Two electrons on a ring with a lattice of two wells

Two electrons (ħ = m = 1) move in the continuum on a ring of circumference 8, with −4 ≤ x ≤ 4, in the potential v(x) = −2 cos(πx/2). They have the softened Coulomb repulsion w(r) = 1/√(r² + 1) along the chord r = (8/π)|sin(πΔx/8)|. E is the lowest singlet without flux. What does a flux Φ of half a quantum do?

Bounds, including those on w and one-electron levels, are rounded outwards (lower ones down, upper ones up). Tabulated gaps come from the printed numbers.

The lowest one-electron levels are:
Φ | orbital | free wavenumber | energy to first order in v | certified at least
0 | 1 | 0 | 0 + 0 | −0.980
0 | 2, 3 | ±(1/4)π | 0.308 + 0 ± 1.000 | −0.968, 0.770
½ | 1, 2 | ±(1/8)π | 0.077 + 0 ± 0 | −0.974, −0.974
Dropping w gives E ≥ −2 × 0.980 = −1.960, and w ≥ w(8/π) ≥ 0.365 raises that to −1.595.

A preliminary trial state gives E ≤ −1.56. Bazley's inequality w ≥ P[P(w + c)⁻¹P]⁻¹P − c holds for any projection P and shift c > 0. If P keeps the orbital products with energy under the cutoff −1.56 + c, all others stay at or above −1.56, and a finite matrix gives the bound. For the orbitals (1,1) alone, ⟨w⟩ ≈ 0.618 would become 1/0.38557 − 2 ≈ 0.594 at c = 2. The cutoff 0.44 keeps seven singlets and gives −1.568. The final trial state's main configurations in the first eight orbitals have these uncertified weights.
orbitals | energy | in that matrix's lowest state | in the final trial state
(1,1) | −2 × 0.980 = −1.960 | 0.5281 | 0.5280
(2,2) | −2 × 0.968 = −1.936 | 0.4719 | 0.4720
all others | – | under 0.0005 | under 0.0005

Rayleigh–Ritz gives upper bounds, and gaps are relative to w's effect, 0.393.
c | cutoff | states | lower | upper | gap | time
2 | 0.44 | 7 | −1.56746 | −1.56722 | 0.061% | 30 ms
5 | 3.44 | 18 | −1.5673877 | −1.5673864 | 0.00033% | 30 ms
10 | 8.44 | 46 | −1.5673876 | −1.5673871 | 0.00013% | 40 ms
So −1.5673876 ≤ E ≤ −1.5673871. Even without w, the enclosures of the orbital energies would leave a gap of 3.8×10⁻⁷. The trial state has ⟨w⟩ ≈ 0.380 and largest natural occupations 1.056, 0.944, under 0.001, under 0.001.

The same method encloses the other states.
state | bound without w | main orbitals and weight | lower | upper | minus E
lowest triplet at Φ = 0 | −1.948 | (1,2), over 99% | −1.5670249 | −1.5670237 | [0.0003622, 0.0003639]
lowest singlet at Φ = ½ | −1.948 | degenerate | −1.5671077 | −1.5671071 | [0.0002794, 0.0002805]
lowest triplet at Φ = ½ | −1.948 | degenerate | −1.5671373 | −1.5671367 | [0.0002498, 0.0002509]
The flux raises the ground state by between 0.0002498 and 0.0002509. The ground state is a singlet at Φ = 0 and a triplet at Φ = ½.

Other repulsions give:
w | ground state at Φ = 0 | at Φ = ½ | shift
0.1/√(r² + 1) | singlet [−1.91186, −1.91185] | triplet [−1.90897, −1.90896] | [0.00288, 0.00290]
0.25/√(r² + 1) | singlet [−1.85316, −1.85315] | triplet [−1.85198, −1.85197] | [0.00117, 0.00119]
0.5/√(r² + 1) | singlet [−1.75758, −1.75756] | triplet [−1.75702, −1.75701] | [0.00054, 0.00057]
1.5/√(r² + 1) | singlet [−1.37749, −1.37748] | triplet [−1.37735, −1.37734] | [0.00013, 0.00015]